Exactly solvable pieces for the SU(3) Heisenberg model on the square-kagome lattice, J = (1, 3/4)

SU(3) spins, each with three colours, sit on the infinite square-kagome lattice (corner-sharing triangles around squares and octagons). Its 2D cell has six sites (A1, A2, B1 to B4), and B2(0,1) is B2 shifted by (0,1) cells. Each cell's twelve bonds form two symmetry classes:
class 1, J₁ = 1: A1–B1, A1–B2(0,1), A1–B3, A1–B4(0,1), A2–B1(−1,0), A2–B2(−1,0), A2–B3, A2–B4 (making a connected net)
class 2, J₂ = 3/4: B1–B2, B1–B3, B2–B4, B3–B4 (making squares)
H = Σ J Pᵢⱼ counts each bond once, and Pᵢⱼ swaps two sites' colours. Bound the ground-state energy per site, e.

Decimal bounds are rounded outwards (lower ones down, upper ones up). Gaps and percentages come from the printed numbers.

Let pₖ be the mean of ⟨P⟩ over class k. The classes have 4/3 and 2/3 bonds per site, so e = (4/3)p₁ + (1/2)p₂. An operator inequality on a small piece, averaged over its symmetry copies, constrains p₁ and p₂ in any state. Minimizing e under such constraints gives a lower bound. A piece's sites are numbered as listed. The sum C of all swaps within a set equals Σ (column − row) over the boxes of its Young diagram, which has at most three rows, and subsets' diagrams combine by the Littlewood–Richardson rule. Diagrams are given by row lengths, in the order of the C terms.

Single bonds allow −1 ≤ p₁, p₂ ≤ 1, so e ≥ −11/6, with the optimum p = (−1, −1).

Stars.
(a) On the four-arm star {A1, B1, B3, B2(0,1), B4(0,1)}, P₁₂+P₁₃+P₁₄+P₁₅ = C(1…5) − C(2…5) has minimum −2, at [2,2,1] [2,2] (C = −2, 0) and [3,1,1] [3,1] (C = 0, 2), and next −1, at [4,1] [4] (C = 5, 6). Its four bonds of class 1 give 4p₁ ≥ −2, which the last optimum's −4 violates.
(b) The four-arm star {B1, A1, B2, B3, A2(1,0)} has the levels of (a). Its bonds 1–2, 1–5 (class 1) and 1–3, 1–4 (class 2) give 2p₁ + 2p₂ ≥ −2, which the last optimum's −4 violates.
By (a) and (b), e = (5/24)(4p₁) + (1/4)(2p₁ + 2p₂) ≥ −5/12 − 1/2 = −11/12, now at p = (−1/2, −1/2).

Simplices gain nothing, as p = (−1/2, −1/2) still satisfies the one inequality kept for these pieces: 2p₁ + p₂ ≥ −3, from equal weights on the triangle {A1, B1, B3}.

Complete multipartite pieces.
(c) On the square {B1, B4, B2, B3} (opposite corners first), P₁₃+P₁₄+P₂₃+P₂₄ = C(1…4) − C(3,4) − C(1,2) has minimum −2, at [2,1,1] [2] [1,1] (C = −2, 1, −1) and [2,2] [2] [2] (C = 0, 1, 1), up to swapping like groups of sites, and next 0, for example at [2,1,1] [1,1] [1,1] (C = −2, −1, −1). Its four bonds of class 2 give 4p₂ ≥ −2, which the last optimum's −2 just meets.
They gain nothing, as p = (−1/2, −1/2) still satisfies the one inequality kept for these pieces.

Pieces with weighted inner bonds gain nothing, as p = (−1/2, −1/2) still satisfies all 7 inequalities kept for these pieces, which aren't listed here.

Trial states give upper bounds.
A group of n sites, antisymmetrized in n colours, has P = −1 inside. Between groups of n and m sites with s colours in common, ⟨P⟩ = s/(nm).
Colour {A1, B1} with 1,2, {A2, B4} with 1,2, {B2} with 3 and {B3} with 3, and repeat in every cell. Then p₁ = (2 × (−1) + 4 × 0 + 2 × 1/2)/8 = −1/8 and p₂ = 0, so e ≤ −1/6 < −0.1666.
Colour {A1, B1, B3} with 1,2,3, {A2, B1(−1,0), B2(−1,0)} with 1,2,3, {B2, B4, A1(0,−1)} with 1,2,3 and {A2(0,1), B3(0,1), B4(0,1)} with 1,2,3, and repeat by (1,1) and (1,−1). Then p₁ = (8 × (−1) + 8 × 1/3)/16 = −1/3 and p₂ = (4 × (−1) + 4 × 1/3)/8 = −1/3, so e ≤ −11/18 < −0.6111.
Random colours have e = 11/18, and the second state gains 11/9 on that.

Each row keeps the pieces above it, except in the last column. Gaps run from the exact fractions above to the −11/18 of the second state, relative to that gain.
pieces added | inequalities kept for these pieces (the strongest for each left side) | e ≥ | gap | e ≥ from these and single bonds
single bonds | 4 | −1.8334 | 100% | −1.8334
stars | 5 | −0.9167 | 25% | −0.9167
simplices | 1 | −0.9167 | 25% | −1.8334
complete multipartite pieces | 1 | −0.9167 | 25% | −1.5834
pieces with weighted inner bonds | 7 | −0.9167 | 25% | −1.8334
The last column also rests on:
  for complete multipartite pieces, e = (4/3)p₁ + (1/8)(4p₂) ≥ −4/3 − 1/4 = −19/12
Of the inequalities kept in all rows together, ten aren't printed above, as no bound in the table needs them.

So −0.9167 ≤ e ≤ −0.6111. The second state leaves slack 2/3 in (a) and 2/3 in (b). Multiplied by 5/24 and 1/4, that is 45% and 55% of the gap of 11/36. With e ≤ −11/18, single bonds and the lettered inequalities force −0.500 ≤ p₁ ≤ −0.270; −0.500 ≤ p₂ ≤ 0.112. Separable pairs have p₁ ≥ 0, so there are entangled bonds in class 1.

With unweighted pieces alone, the bound depends on the number of colours as follows:
colours | inequalities that decide | e ≥
2 | 4p₁ ≥ −1 (four-arm star); 2p₁ + p₂ ≥ 0 (triangle) | −1/12
3 | 4p₁ ≥ −2 (four-arm star); 2p₁ + 2p₂ ≥ −2 (four-arm star) | −11/12
4 | 4p₁ ≥ −3 (four-arm star); 2p₁ + 2p₂ ≥ −3 (four-arm star) | −11/8
5, 6 or 8 | p₁ ≥ −1 (bond); p₂ ≥ −1 (bond) | −11/6